Classical Heisenberg spins on the honeycomb lattice, with J₁, J₂, J₃ and J₄

The infinite honeycomb lattice consists of the integer points (x, y) with x − y not divisible by 3, with metric R² = x² + xy + y². Each site has a classical unit vector S in three dimensions, and H = Σ J Sᵢ·Sⱼ, counting each pair once, with couplings labelled by symmetry class.

class | R² | example | pairs per site
1 | 1 | (1,0) to (0,1) | 3/2
2 | 3 | (2,0) to (0,1) | 3
3 | 4 | (−1,0) to (1,0) | 3/2
4 | 7 | (−2,0) to (0,1) | 3

Bound the ground-state energy per site, E₀, for (J₁, J₂, J₃, J₄) = (−8, 3, −7, 4), (5, 3, 3, 2), (8, 4, 1, −1) and (−8, 6, 5, 1).

Decimal bounds are rounded outwards (lower ones down, upper ones up). The field that saturates the spins is rounded up, and gaps come from the printed bounds.

The Luttinger–Tisza method relaxes |S| = 1 on every site to ⟨|S|²⟩ = 1 on average. The energy is then a quadratic form in Fourier modes, so E₀ ≥ min λ(k), where λ is the lowest eigenvalue of Λ = ½ Σ J e^(ik·r), summed over the separations r from one sublattice to another. Here k·r = ux + vy, and the sublattices are those of (0,1) and (1,0). The nonzero upper entries are
Λ₁₁ = Λ₂₂ = J₂(cos(2u−v) + cos(u+v) + cos(u−2v))
Λ₁₂ = (1/2)J₁(e^(i(u−v)) + e^(iv) + e^(−iu)) + (1/2)J₃(e^(2iu) + e^(−2iv) + e^(i(−2u+2v))) + (1/2)J₄(e^(i(3u−2v)) + e^(i(2u−3v)) + e^(i(u+2v)) + e^(i(−u+3v)) + e^(i(−2u−v)) + e^(i(−3u+v)))

Symmetric points of the zone, with some exact eigenvalues, are:
k₁ = (0°, 0°): (6J₂ − 3J₁ − 3J₃ − 6J₄)/2, (3J₁ + 6J₂ + 3J₃ + 6J₄)/2
k₂ = (120°, 0°): −3J₂/2 (×2)
k₃ = (120°, 60°): (J₁ − 2J₂ − 3J₃ + 2J₄)/2, (3J₃ − J₁ − 2J₂ − 2J₄)/2

For (−8, 3, −7, 4), in terms of each class's mean C = ⟨Sᵢ·Sⱼ⟩, the energy per site is E = −12C₁ + 9C₂ − (21/2)C₃ + 12C₄ ≥ −87/2. A squared sum of the spins a, b, c, … of a cluster is never negative, and averaging it over the cluster's symmetry images constrains these means. Brackets give the classes of its pairs. Elaborate squares can do better than simple ones, but are listed only where they match the best bound from λ.
On the rectangle a (−1,0), b (1,0), c (−2,2), d (0,2) [ac, bd in class 2; ab, cd in 3; ad, bc in 4], ⟨|b + c − a − d|²⟩ = 4 − 4C₂ − 4C₃ + 4C₄, so L₁ = 1 − C₂ − C₃ + C₄ ≥ 0.
On the regular hexagon a (1,0), b (2,0), c (0,1), d (2,1), e (0,2), f (1,2) [ab, ac, bd, ce, df, ef in 1; ad, ae, bc, bf, cf, de in 2; af, be, cd in 3], ⟨|a − b − c + d + e − f|²⟩ = 6 − 12C₁ + 12C₂ − 6C₃, so L₂ = 1 − 2C₁ + 2C₂ − C₃ ≥ 0.
On (1,0), (3,1), (0,2) [ac in 2; ab, bc in 4], L₃ = ⟨|a + b + c|²⟩ = 3 + 2C₂ + 4C₄ ≥ 0.
On a (1,0), b (2,0), c (3,1), d (0,2) [ab in 1; ad, bc in 2; bd in 3; ac, cd in 4], ⟨|a − b + c + d|²⟩ = 4 − 2C₁ − 2C₃ + 4C₄, so L₄ = 2 − C₁ − C₃ + 2C₄ ≥ 0. So E + 159/10 = (18/5)L₁ + (51/10)L₂ + (6/5)L₃ + (9/5)L₄ ≥ 0.
In floating point, λ = −3/2, −9/2, −27/2 at the symmetric points. The least found is −13.8790, at k = (47°, −47°). A grid of N steps along each reciprocal period misses at most B(2π/N)²/8, where B sums bounds on Λ's second derivatives in those phases. With B = 220/3, the grids N = 8, 64, 8192 (refined only where needed, in interval arithmetic) have the least λ = −13.8485, −13.8789, −13.8790, and so prove E₀ ≥ −19.6, −13.968, −13.8791, in 0.4 s.
Coplanar spins at azimuth k·r + φ on the site at r (one φ for each sublattice), with k = (47°, −47°), φ = (0°, −67.1°), all at polar angle 90° (as whenever none is given), have C = (0.02505, −0.18476, 0.50882, −0.54775) and E ≤ −13.8790. So −13.8791 ≤ E₀ ≤ −13.8790. Relative to the size of the upper bound, the gaps were 213% (bonds), 15% (squares) and 0.00072% (Luttinger–Tisza, all from the grid and rounding). The lower bound used only ⟨|S|²⟩ = 1, so it holds for every mode. The uniform mode has eigenvalue −3/2, so at magnetization M, E ≥ −13.8791 + 12.3791M², and a field h ≥ 24.76, which adds −hM, saturates the spins.

For (5, 3, 3, 2), E = (15/2)C₁ + 9C₂ + (9/2)C₃ + 6C₄ ≥ −27.
On a (0,−1), b (1,0), c (2,0), d (0,1) [bc, bd in 1; ab, cd in 2; ad in 3; ac in 4], ⟨|a + b + c + d|²⟩ = 4 + 4C₁ + 4C₂ + 2C₃ + 2C₄, so L₅ = 2 + 2C₁ + 2C₂ + C₃ + C₄ ≥ 0.
On the sites of L₄, ⟨|a + b + c + d|²⟩ = 4 + 2C₁ + 4C₂ + 2C₃ + 4C₄, so L₆ = 2 + C₁ + 2C₂ + C₃ + 2C₄ ≥ 0. So E + 9 = 3L₅ + (3/2)L₆ ≥ 0.
Here λ = −9, −9/2, −3 at the symmetric points. The least found is −9, at k₁.
Collinear spins with k = (0°, 0°), φ = (0°, 180°) have C = (−1, 1, −1, −1) and E = −9. So E₀ = −9. The gaps were 200% (bonds) and 0 (squares).

For (8, 4, 1, −1), E = 12C₁ + 12C₂ + (3/2)C₃ − 3C₄ ≥ −57/2.
On a (1,−1), b (1,0), c (2,0), d (−1,1), e (0,1), f (0,2) [ab, bc, be, de, ef in 1; ac, ae, bd, bf, ce, df in 2; ad, cf in 3; af, cd in 4], ⟨|a + b + c − d − e − f|²⟩ = 6 + 6C₁ − 4C₂ − 4C₃ − 4C₄, so L₇ = 3 + 3C₁ − 2C₂ − 2C₃ − 2C₄ ≥ 0.
On the centred triangle a (1,−1), b (1,0), c (2,0), d (0,1) [ab, bc, bd in 1; ac, ad, cd in 2], L₈ = ⟨|a + 2b + c + d|²⟩ = 7 + 12C₁ + 6C₂ ≥ 0.
On the sites of L₂, ⟨|a + b + c + d + e + f|²⟩ = 6 + 12C₁ + 12C₂ + 6C₃, so L₉ = 1 + 2C₁ + 2C₂ + C₃ ≥ 0.
On the sites of L₁, ⟨|a − b + c − d|²⟩ = 4 + 4C₂ − 4C₃ − 4C₄, so L₁₀ = 1 + C₂ − C₃ − C₄ ≥ 0. So E + 199/22 = (3/11)L₇ + (2/11)L₈ + (9/2)L₉ + (27/11)L₁₀ ≥ 0.
Here λ = 3/2, −6, −11/2 at the symmetric points. The least found is −8.6181, at k = (83.4°, 0°). With B = 100/3, the grids N = 8, 64, 8192 have the least λ = −17/2, −8.6154, −8.6181, and so prove E₀ ≥ −11.1, −8.656, −8.6182.
Coplanar spins with k = (83.4°, 0°), φ = (0°, 180°) have C = (−0.40996, −0.24790, 0.31572, 0.39913) and E ≤ −8.6181. So −8.6182 ≤ E₀ ≤ −8.6181. The gaps were 231% (bonds), 5.0% (squares) and 0.0012% (Luttinger–Tisza, all from the grid and rounding).

For (−8, 6, 5, 1), E = −12C₁ + 18C₂ + (15/2)C₃ + 3C₄ ≥ −81/2.
On the sites of L₁, ⟨|a + b + c + d|²⟩ = 4 + 4C₂ + 4C₃ + 4C₄, so L₁₁ = 1 + C₂ + C₃ + C₄ ≥ 0.
On the sites of L₈, ⟨|a − b + c + d|²⟩ = 4 − 6C₁ + 6C₂, so L₁₂ = 2 − 3C₁ + 3C₂ ≥ 0. So E + 33/2 = (3/4)L₉ + 3L₁₁ + (9/2)L₁₂ + (15/4)(1 + C₃) ≥ 0.
Here λ = 33/2, −9, −33/2 at the symmetric points. The least found is −33/2, at k₃.
Collinear spins with k = (180°, 0°), φ = (0°, 180°) have C = (1/3, −1/3, −1, 1/3) and E = −33/2. So E₀ = −33/2. The gaps were 145% (bonds) and 0 (squares).